Klein–Gordon levels of a spinless particle in a half-screened charge, from both sides

In the continuum in two dimensions (ħ = c = 1, unit mass), (E − V)²ψ = (1 − ∇²)ψ with V = −0.6(1 + e^(−0.2r))/r. The less singular solution is taken at r = 0. Bound the lowest positive E for |m| = 2, |m| = 3 and |m| = 4. Errors are relative to the binding energy 1 − E.

Bounds are rounded outwards (lower ones down, upper ones up). Errors come from the printed numbers.

In each sector, and for any φ(r), completing a square gives 1 − ∇² ≥ M = 1 + φ′ + (2|m| + 1)φ/r − φ². A solution needs (E − V)² ≥ M somewhere, and V ≤ 0, so E ≥ inf L with L = V + √M. From above, a trial energy E < 1 is at or above the level once ⟨(E − V)²⟩ ≥ 1 + ⟨p²⟩ in some state, so any reduced radial function u gives E ≤ ⟨V⟩ + √(1 + ⟨p²⟩ − ⟨V²⟩ + ⟨V⟩²). From a simple start, and with coefficients from convex optimization, each step adds the term that does best and can be rounded and proved in interval arithmetic, with near ties going to the shorter formula. A few of the others, picked by rank, are compared with it, using unrounded and uncertified optima. The tables give L at a few radii, the lower bound's error, and the time to round and prove it. Errors are measured from the middle of a validated node count's interval.

Take |m| = 2. As V ≥ −1.2/r, N = ½ + √(4 − 1.44) ≈ 2.10000 gives E ≥ N/√(N² + 1.44) ≥ 0.8682 (132%).
1. With φ = 0.8/r + 0.348, M = 2.56/r² + 1.1832/r + 0.878896 and L ≥ 0.9374, tightest at r ≈ 3.5 and ∞.
2. Adding r/(10 + r) removes 98% of the error. That gain would be 99% as large with 1/(20 + r) and 58% with 1/(2 + r). With φ = 0.4/r + 0.478 − 0.1811r/(10 + r), M = 1.44/r² + 2.0076/r + 0.771516 − 0.94172/(10 + r) + 0.1731316r/(10 + r) + 0.1811r/(10 + r)² − 0.03279721r²/(10 + r)² and L ≥ 0.94304, tightest at r ≈ 3.9 and 11.
3. Adding r e^(−r) removes 83% of the error. That gain would be 99.8% as large with e^(−0.5r) and 81% with r/(400 + r²). With φ = 0.4/r + 0.4786 − 0.18344r/(10 + r) − 0.0083r e^(−r), φ′ + 5φ/r = 1.6/r² + 2.393/r − 0.9172(12 + r)/(10 + r)² + 0.0083(r − 6)e^(−r) and L ≥ 0.943131, tightest at r ≈ 2.2, 4.8 and 9.3.
4. Adding r e^(−0.05r) removes 32% of the error. That gain would be 90% as large with r/√(1 + r²) and 26% with e^(−0.5r). With φ = 0.4/r + 0.4771 − 0.153r/(10 + r) − 0.0069r e^(−r) − 0.002228r e^(−0.05r), φ′ + 5φ/r = 1.6/r² + 2.3855/r − 0.765(12 + r)/(10 + r)² + 0.0069(r − 6)e^(−r) + 0.0001114(r − 120)e^(−0.05r) and L ≥ 0.943137, tightest at r ≈ 2.1, 4.9 and 10.
A node count gives 0.9431495 < E < 0.9431496.
step | L(1) | L(3.3) | L(5.7) | L(9.2) | L(20) | error | time
1 | 1.0587 | 0.9377 | 0.9405 | 0.9431 | 0.9413 | 10% | 50 ms
2 | 0.94603 | 0.94307 | 0.94310 | 0.94307 | 0.94360 | 0.19% | 0.1 s
3 | 0.943837 | 0.943139 | 0.943134 | 0.943131 | 0.943838 | 0.033% | 0.2 s
4 | 0.943689 | 0.943147 | 0.943140 | 0.943140 | 0.943390 | 0.022% | 0.3 s
u = r^(5/2) e^(−0.48r) has ⟨p²⟩ = 0.2304, ⟨V⟩ ≈ −0.15992 and ⟨V²⟩ ≈ 0.03627, so the root is about 1.10440 and E ≤ 0.9445 (2.4%). u = r^1.96 e^(−0.382r) has ⟨p²⟩ ≈ 0.2412009, ⟨V⟩ ≈ −0.1639393 and ⟨V²⟩ ≈ 0.0423464, so the root is about 1.1071272 and E ≤ 0.943188 (0.068%). The Schrödinger level, near 0.95231 with its rest mass, is too high by about 16%.

Take |m| = 3. As V ≥ −1.2/r, N = ½ + √(9 − 1.44) ≈ 3.24955 gives E ≥ N/√(N² + 1.44) ≥ 0.9380 (267%).
1. With φ = 0.84/r + 0.1694, M = 4.3344/r² + 0.901208/r + 0.97130364 and L ≥ 0.98294, tightest at r ≈ 9.2 and 23.
2. Adding e^(−0.5r) removes 73% of the error. That gain would be 89% as large with r e^(−0.2r). With φ = 0.825/r + 0.1681 − 0.298e^(−0.5r), M = 4.269375/r² + 0.899335/r + 0.97174239 − 1.5943e^(−0.5r)/r + 0.2491876e^(−0.5r) − 0.088804e^(−r) and L ≥ 0.983051, tightest at r ≈ 5.0, 8.9 and 20.
3. Adding r e^(−0.05r) removes 64% of the error. That gain would be 90% as large with r/(400 + r²). With φ = 0.786/r + 0.179 − 0.287e^(−0.5r) − 0.001134r e^(−0.05r), φ′ + 7φ/r = 4.716/r² + 1.253/r + 0.1435(r − 14)e^(−0.5r)/r + 0.0000567(r − 160)e^(−0.05r) and L ≥ 0.983078, tightest at r ≈ 10 and 22.
A node count gives 0.98309287 < E < 0.98309288.
step | L(6) | L(11) | L(18) | L(26) | L(40) | error | time
1 | 0.98429 | 0.98299 | 0.98298 | 0.98297 | 0.98326 | 0.90% | 50 ms
2 | 0.983066 | 0.983062 | 0.983057 | 0.983100 | 0.983441 | 0.25% | 0.1 s
3 | 0.983141 | 0.983080 | 0.983085 | 0.983085 | 0.983139 | 0.088% | 0.3 s
u = r^(7/2) e^(−0.22r) has ⟨p²⟩ = 0.0484, ⟨V⟩ ≈ −0.040452 and ⟨V²⟩ ≈ 0.002044, so the root is about 1.023715 and E ≤ 0.98327 (1.0%). u = r^2.8 e^(−0.176r) has ⟨p²⟩ ≈ 0.04882087, ⟨V⟩ ≈ −0.04075018 and ⟨V²⟩ ≈ 0.00222146, so the root is about 1.02384569 and E ≤ 0.9830956 (0.016%).

Take |m| = 4. As V ≥ −1.2/r, N = ½ + √(16 − 1.44) ≈ 4.31576 gives E ≥ N/√(N² + 1.44) ≥ 0.9634 (302%).
1. With φ = 0.52/r + 0.124, M = 3.8896/r² + 0.98704/r + 0.984624 and L ≥ 0.9908, tightest at r ≈ 33.
2. Adding r/√(2500 + r²) removes 92% of the error. That gain would be 97% as large with r e^(−0.01r). With φ = 0.68/r + 0.10313 + 0.0286r/√(2500 + r²), M = 4.9776/r² + 0.7879132/r + 0.9893642031 + 0.247104/√(2500 + r²) − 0.005899036r/√(2500 + r²) − 0.00081796r²/(2500 + r²) − 0.0286r²/(2500 + r²)^(3/2) and L ≥ 0.9908978, tightest at r ≈ 11 and 31.
3. Adding r e^(−0.1r) removes 74% of the error. That gain would be 93% as large with r/(2500 + r²). With φ = 0.73/r + 0.1037 + 0.026816r/√(2500 + r²) − 0.000925r e^(−0.1r), φ′ + 9φ/r = 5.84/r² + 0.9333/r + 0.026816(25000 + 9r²)/(2500 + r²)^(3/2) + 0.0000925(r − 100)e^(−0.1r) and L ≥ 0.9909043, tightest at r ≈ 15, 29 and 50.
A node count gives 0.990906534 < E < 0.990906535.
step | L(10) | L(24) | L(35) | L(48) | L(70) | error | time
1 | 0.99123 | 0.99092 | 0.99081 | 0.99093 | 0.99119 | 1.2% | 50 ms
2 | 0.9909208 | 0.9909087 | 0.9909001 | 0.9909079 | 0.9909017 | 0.096% | 0.2 s
3 | 0.991136 | 0.9909052 | 0.9909048 | 0.9909044 | 0.9909118 | 0.025% | 0.2 s
u = r^(9/2) e^(−0.14r) has ⟨p²⟩ = 0.0196, ⟨V⟩ ≈ −0.01881265 and ⟨V²⟩ ≈ 0.00040284, so the root is about 1.00972822 and E ≤ 0.9909156 (0.10%). u = r^4.11 e^(−0.128r) has ⟨p²⟩ ≈ 0.019661330, ⟨V⟩ ≈ −0.018848522 and ⟨V²⟩ ≈ 0.000410286, so the root is about 1.009755570 and E ≤ 0.99090705 (0.0057%).

Without the node counts, the best bounds above put the steps from one of these levels to the next between 0.039890 and 0.039959, and between 0.007808 and 0.007830.